Casimir bounds for Mn₁₀ as a 10-site fragment of the triangular lattice

Sites 1, 2, 3, 4, 7, 8, 9, 10 are Mn⁴⁺ (s = 3/2); sites 5, 6 are Mn³⁺ (s = 2). H = Σ J Sᵢ·Sⱼ over 13 bonds (model values, cm⁻¹):
J = 20 on 1–2, 1–3, 2–3, 3–4, 3–5, 4–5, 5–6, 6–7, 6–8, 7–8, 8–9, 8–10, 9–10
Bound E₀, the lowest of its 1,638,400 energies, by splitting H into solvable pieces.

Bounds are rounded outwards (lower ones down, upper ones up). Gaps, the slack and its shares come from the printed numbers.

If H is a sum of pieces, E₀ is at least the sum of their lowest eigenvalues. S(A) sums the spins on the sites A, so S(A)² = Σ s(s+1) + 2Σ Sᵢ·Sⱼ. Two such spins of sizes a and b, coupled to c (written a ⊗ b → c), have S(A)·S(B) = [c(c+1) − a(a+1) − b(b+1)]/2. Images are under the 8 symmetries generated by (9 10), (1 2) and (1 9)(2 10)(3 8)(4 7)(5 6).

Minimizing each bond, E₀ ≥ −8×20×(3/2)×(3/2 + 1) − 4×20×(3/2)×(2 + 1) − 20×2×(2 + 1) = −1080. That would need S₃·S(1,2,4,5) = −3×3.75 − 4.5 = −15.75, below its minimum −11.25.

A star is a site with some of its neighbours. A linear program shares the couplings among stars:
  10 S₃·S(1,2,4,5) ≥ −10×(3/2)×(13/2 + 1) = −112.5; likewise S₈·S(6,7,9,10)
  10 S₅·S(3,4,6) ≥ −10×2×(5 + 1) = −120; likewise S₆·S(5,7,8)
  10 S₁·S(2,3) ≥ −10×(3/2)×(3 + 1) = −60; likewise S₂·S(1,3), S₉·S(8,10) and S₁₀·S(8,9)
  10 S₄·S(3,5) ≥ −10×(3/2)×(7/2 + 1) = −67.5; likewise S₇·S(6,8)
Pairs in several pieces get their full J: 2×10 = 20 on 1–2, 1–3, 3–4, 3–5, 4–5, 5–6 (and pairs equivalent by symmetry). So E₀ ≥ −2×112.5 − 2×120 − 4×60 − 2×67.5 = −840. No weights do better: ⟨Sᵢ·Sⱼ⟩ = −3 on 1–2, 1–3, 2–3, 3–5, 6–8, 8–9, 8–10, 9–10; −2.25 on 3–4, 7–8; −4.5 on 4–5, 5–6, 6–7 obeys all such inequalities at this energy. But it makes S(1,2,3)² = 11.25 + 2×(−3×3) = −6.75, below its minimum 0.75.

Adding triangles:
  10 S(1,2,3)² ≥ 10×(1/2)×(3/2) = 7.5; likewise S(8,9,10)²
  10 S(3,4,5)² ≥ 0; likewise S(6,7,8)²
  20 S₅·S₆ ≥ −20×2×(2 + 1) = −120
Subtract the squares' s(s+1) terms, 100×3.75 + 20×6 = 495. So E₀ ≥ 2×7.5 − 120 − 495 = −600.

S(A)², S(B)² and S(A)·S(B) commute, so mixed pieces are solvable too, bonded or not:
  10 S₃·S(1,2,4,5) + 2.75 S(1,2,4,5)² is least at 3/2 ⊗ 5/2 → 1: 10×(−5.25) + 2.75×8.75 = −28.4375 [2 images]
  −5.5 S(1,2)·S(4,5) + 2 S(1,2)² + 2.25 S(4,5)² is least at 3 ⊗ 7/2 → 13/2: −5.5×10.5 + 2×12 + 2.25×15.75 = 1.6875 [2 images]
  10 S₅·S(3,4,6) + 2.5 S(3,4,6)² is least at 2 ⊗ 4 → 2: 10×(−10) + 2.5×20 = −50 [2 images]
  10 S₃·S(1,2) + 5.25 S(1,2)² is least at 3/2 ⊗ 1 → 1/2: 10×(−2.5) + 5.25×2 = −14.5 [2 images]
  −5 S₅·S(7,8) + 2.5 S(7,8)² is least at 2 ⊗ 2 → 4: −5×4 + 2.5×6 = −5 [2 images]
Pairs in several pieces get their full J: 10.5 + 5.5 + 4 = 20 on 1–2; 2×10 = 20 on 1–3, 3–5, 5–6; 5.5 − 5.5 = 0 on 1–4, 1–5; 10 + 2×5 = 20 on 3–4; 5 − 5 = 0 on 3–6, 4–6; 10 + 5.5 + 4.5 = 20 on 4–5 (and pairs equivalent by symmetry). Subtract the squares' s(s+1) terms, 70×3.75 + 15×6 = 352.5. So E₀ ≥ −2×28.4375 + 2×1.6875 − 2×50 − 2×14.5 − 2×5 − 352.5 = −545.

Any state's mean energy bounds E₀ from above. A collinear state with 2, 5, 7, 8 down frustrates 1–3, 3–4, 7–8, 9–10 and gives −80 − 4×60 − 4×45 + 4×45 = −320. In a coupled state Sᵢ acts as gᵢS(A) (projection theorem), with g = 1 at first. Joining A to B adds the energy K times the product S(A)·S(B), where K = Σ J gᵢgⱼ over the bonds between them:
  Align S(5,7) to 7/2: g = 3/7 for s = 3/2 and 4/7 for s = 2.
  S₁ with S₂, 3/2 ⊗ 3/2 → 1: product (2 − 3.75 − 3.75)/2 = −2.75, K = 20, energy −55; g scales by 1/2 and 1/2.
  S₉ with S₁₀, 3/2 ⊗ 3/2 → 1: product (2 − 3.75 − 3.75)/2 = −2.75, K = 20, energy −55; g scales by 1/2 and 1/2.
  S₈ with S(9,10), 3/2 ⊗ 1 → 1/2: product (0.75 − 3.75 − 2)/2 = −2.5, K = 2×20×(1/2) = 20, energy −50; g scales by (3.75 − 2.5)/0.75 = 5/3 and −2/3.
  S₆ with S(8,9,10), 2 ⊗ 1/2 → 3/2: product (3.75 − 6 − 0.75)/2 = −1.5, K = 20×(5/3) = 100/3, energy −50; g scales by (6 − 1.5)/3.75 = 6/5 and −1/5.
  S(5,7) with S(6,8,9,10), 7/2 ⊗ 3/2 → 2: product (6 − 15.75 − 3.75)/2 = −6.75, K = 20×(4/7)×(6/5) + 20×(3/7)×(6/5) + 20×(−1/3)×(3/7) = 148/7, energy −999/7; g scales by (15.75 − 6.75)/6 = 3/2 and −1/2.
  S₄ with S(5…10), 3/2 ⊗ 2 → 3/2: product (3.75 − 3.75 − 6)/2 = −3, K = 20×(6/7) = 120/7, energy −360/7; g scales by (3.75 − 3)/3.75 = 1/5 and 4/5.
  S(1,2) with S(4…10), 1 ⊗ 3/2 → 5/2: product (8.75 − 2 − 3.75)/2 = 1.5, K = 0, energy 0; g scales by (2 + 1.5)/8.75 = 2/5 and 3/5.
  S(1,2,4…10) with S₃, 5/2 ⊗ 3/2 → 1: product (2 − 8.75 − 3.75)/2 = −5.25, K = 2×20×(1/5) + 20×(3/25) + 20×(72/175) = 652/35, energy −97.8.
So E₀ ≤ −2×55 − 2×50 − 999/7 − 360/7 − 97.8 = −17568/35, with S = 1.

method | certified E₀ | relative gap to −517.36
13 bonds | ≥ −1080.00 | 109%
+ 36 stars | ≥ −840.00 | 62%
+ 4 triangles | ≥ −600.00 | 16%
10 pieces as above | ≥ −545.00 | 5.3%
SDP, ⟨O†O⟩ ≥ 0 for O linear in the spins (17 moments, <0.1 s) | ≥ −615.01 | 19%
SDP, O quadratic (290 moments, 0.4 s) | ≥ −529.40 | 2.3%
collinear | ≤ −320.00 | 38%
coupled | ≤ −501.94 | 3.0%
matrix-product state (40 multiplets kept, S = 0, 2 s) | ≤ −517.36 | 0

Uncertified ⟨Sᵢ·Sⱼ⟩, averaged over images, in the matrix-product state (coupled state in brackets): −2.75 (−2.75) on 1–2, −1.12 (−1.15) on 1–3, −0.97 (0.17) on 3–4, −1.79 (−2.33) on 3–5, −2.84 (−3.02) on 4–5, −4.69 (−4.63) on 5–6. The last split's slack, −517.36 + 545 = 27.64, divides among its pieces by how far their means in that state (from unrounded correlations) exceed their minima:
piece | mean | minimum | share with images
−5.5 S(1,2)·S(4,5) + 2 S(1,2)² + 2.25 S(4,5)² | 5.7 | 1.6875 | 29%
10 S₃·S(1,2,4,5) + 2.75 S(1,2,4,5)² | −25.8 | −28.4375 | 19%
10 S₃·S(1,2) + 5.25 S(1,2)² | −11.9 | −14.5 | 19%
10 S₅·S(3,4,6) + 2.5 S(3,4,6)² | −47.7 | −50 | 17%
−5 S₅·S(7,8) + 2.5 S(7,8)² | −2.7 | −5 | 17%
Rounding makes the shares total 101%.